Consistent marginals for the spin-(1, ½) XXZ bond-alternating chain

Each cell n ∈ ℤ has spins aₙ and bₙ of lengths 1 and ½ (ħ = 1), and

H = Σₙ [−(aˣₙbˣₙ + aʸₙbʸₙ) − 0.5 aᶻₙbᶻₙ + bˣₙaˣₙ₊₁ + bʸₙaʸₙ₊₁ + 0.5 bᶻₙaᶻₙ₊₁].

Bound the ground-state energy per cell, e, by requiring a cluster's density matrix to look translation invariant.

Gaps and percentages come from the printed, rounded numbers, unless stated otherwise.

On the consecutive sites a₁, b₁, a₂, b₂, a₃ (written a₁…a₃), sharing each term equally among its copies gives

K = −(1/2) (aˣ₁bˣ₁ + aʸ₁bʸ₁ + aˣ₂bˣ₂ + aʸ₂bʸ₂) − (1/4) (aᶻ₁bᶻ₁ + aᶻ₂bᶻ₂) + (1/2) (bˣ₁aˣ₂ + bʸ₁aʸ₂ + bˣ₂aˣ₃ + bʸ₂aʸ₃) + (1/4) (bᶻ₁aᶻ₂ + bᶻ₂aᶻ₃),

whose translates add up to H. The lowest sectors of K begin at −1.23772 for total Sᶻ = 0 (26 states), −1.198 for ±1 (22) and −1.055 for ±2 (13). So e ≥ −1.2378 (bounds are verified and rounded outwards). Averaged over translations, the true state has the same reduced density matrix (marginal) on a₁b₁a₂ and a₂b₂a₃, and minimizing ⟨K⟩ under that condition raises the bound to −1.2181. To see what matters, each row below requires one more operator to have the same mean on all its copies in the cluster. Each was picked for its gain and simplicity, from up to 13 tried at that step.

operator | copies' means in the previous optimal density matrix | e ≥ | part of the full gain so far | lost if only this row is dropped (from unrounded values)
(aᶻₙ)² | 0.33, 0.50, 0.49 | −1.2279 | 50% | 2%
aˣₙbˣₙ + aʸₙbʸₙ | 0.55, 0.47 | −1.2214 | 83% | 3%
aᶻₙbᶻₙ | −0.040, −0.059 | −1.2204 | 88% | 1%
(aᶻₙ)²bᶻₙaᶻₙ₊₁ | −0.071, −0.077 | −1.2203 | 89% | under 0.1%
aᶻₙbᶻₙ(aᶻₙ₊₁)² | 0.026, 0.016 | −1.2201 | 90% | 2%
(aᶻₙ)²bˣₙaˣₙ₊₁ + (aᶻₙ)²bʸₙaʸₙ₊₁ | −0.301, −0.303 | −1.2198 | 91% | 2%
aᶻₙaᶻₙ₊₁ | −0.115, −0.120 | −1.2196 | 92% | 1%

The multipliers of these conditions add terms that cancel between translates. Rounded, they give the certificate

K′ = −0.38 (aˣ₁bˣ₁ + aʸ₁bʸ₁) − 0.62 (aˣ₂bˣ₂ + aʸ₂bʸ₂) − 0.18 aᶻ₁bᶻ₁ − 0.32 aᶻ₂bᶻ₂ + 0.5 (bˣ₁aˣ₂ + bʸ₁aʸ₂) + 0.5 (bˣ₂aˣ₃ + bʸ₂aʸ₃) + 0.25 bᶻ₁aᶻ₂ + 0.25 bᶻ₂aᶻ₃ + 0.2 (aᶻ₁)² − 0.22 (aᶻ₂)² + 0.02 (aᶻ₃)² − 0.04 (aᶻ₁)²bᶻ₁aᶻ₂ + 0.04 (aᶻ₂)²bᶻ₂aᶻ₃ + 0.24 aᶻ₁bᶻ₁(aᶻ₂)² − 0.24 aᶻ₂bᶻ₂(aᶻ₃)² + 0.42 [(aᶻ₁)²bˣ₁aˣ₂ + (aᶻ₁)²bʸ₁aʸ₂] − 0.42 [(aᶻ₂)²bˣ₂aˣ₃ + (aᶻ₂)²bʸ₂aʸ₃] + 0.08 aᶻ₁aᶻ₂ − 0.08 aᶻ₂aᶻ₃.

The lowest sectors of K′ begin at −1.219 for total Sᶻ = 0, −1.2206 for ±1 and −1.105 for ±2. So e ≥ −1.2206. The last row's −1.2196 uses the multipliers before rounding, and the full −1.2181 uses all the conditions, in separate certificates.

Matrix-product states of bond dimension χ give e ≤ −1.176 (χ = 2), −1.187 (χ = 4) and −1.190 (χ = 8 to 32). The best product state found has −1.000, so the correlation energy is about 0.190. The table's three lower bounds impose no condition, equal means for the terms of H, and equal marginals. The gap from the third to −1.190 is given relative to the correlation energy.

best cluster tried of each length | states | no condition | terms of H | marginals | gap | time
a₁b₁a₂ | 18 | −1.265 | −1.265 | −1.263 | 38% | 0.03 s
a₁…b₂ | 36 | −1.286 | −1.263 | −1.263 | 38% | 0.05 s
a₁…a₃ | 108 | −1.2378 | −1.230 | −1.2181 | 15% | 0.1 s
b₁…a₄ | 216 | −1.230 | −1.214 | −1.212 | 12% | 0.2 s
a₁…a₄ | 648 | −1.217 | −1.209 | −1.207 | 8.9% | 0.9 s

Hence −1.207 ≤ e ≤ −1.190. The lower bound comes from the marginals on a₁…a₄, by a separate certificate that is not printed. On a₁…a₄, operators outside H close 11% of the gap left at −1.209.

uncertified mean (a selection) | optimum on 5 spins | on 7 | trial state
aˣₙbˣₙ + aʸₙbʸₙ | 0.499 | 0.482 | 0.472
aᶻₙbᶻₙ | −0.052 | −0.044 | −0.043
bˣₙaˣₙ₊₁ + bʸₙaʸₙ₊₁ | −0.656 | −0.656 | −0.650
bᶻₙaᶻₙ₊₁ | −0.178 | −0.182 | −0.181
(aᶻₙ)² | 0.474 | 0.487 | 0.494
(aᶻₙ)²bᶻₙaᶻₙ₊₁ | −0.075 | −0.082 | −0.084
aᶻₙbᶻₙ(aᶻₙ₊₁)² | 0.022 | 0.019 | 0.010
(aᶻₙ)²bˣₙaˣₙ₊₁ + (aᶻₙ)²bʸₙaʸₙ₊₁ | −0.303 | −0.313 | −0.316

The optimum has entropy 0.99 bits on a₁…a₃ but 1.71 on a₁b₁a₂, a drop that no translation-invariant state can have. On a₁…a₄ the drop is 0.76 bits.

With coefficient g on O = bᶻₙaᶻₙ₊₁, equal marginals within b₁…a₄ and freshly optimized trial states with χ ≤ 16 give:

g | e ≥ | e ≤ | product state | gap | ⟨O⟩ at the optimum | in the trial state
0.25 | −1.170 | −1.148 | −1.000 | 15% | −0.158 | −0.157
0.5 | −1.212 | −1.190 | −1.000 | 12% | −0.180 | −0.181
0.75 | −1.260 | −1.238 | −1.000 | 9.2% | −0.203 | −0.205
1 | −1.314 | −1.292 | −1.000 | 7.5% | −0.229 | −0.231
1.5 | −1.442 | −1.421 | −1.000 | 5.0% | −0.284 | −0.285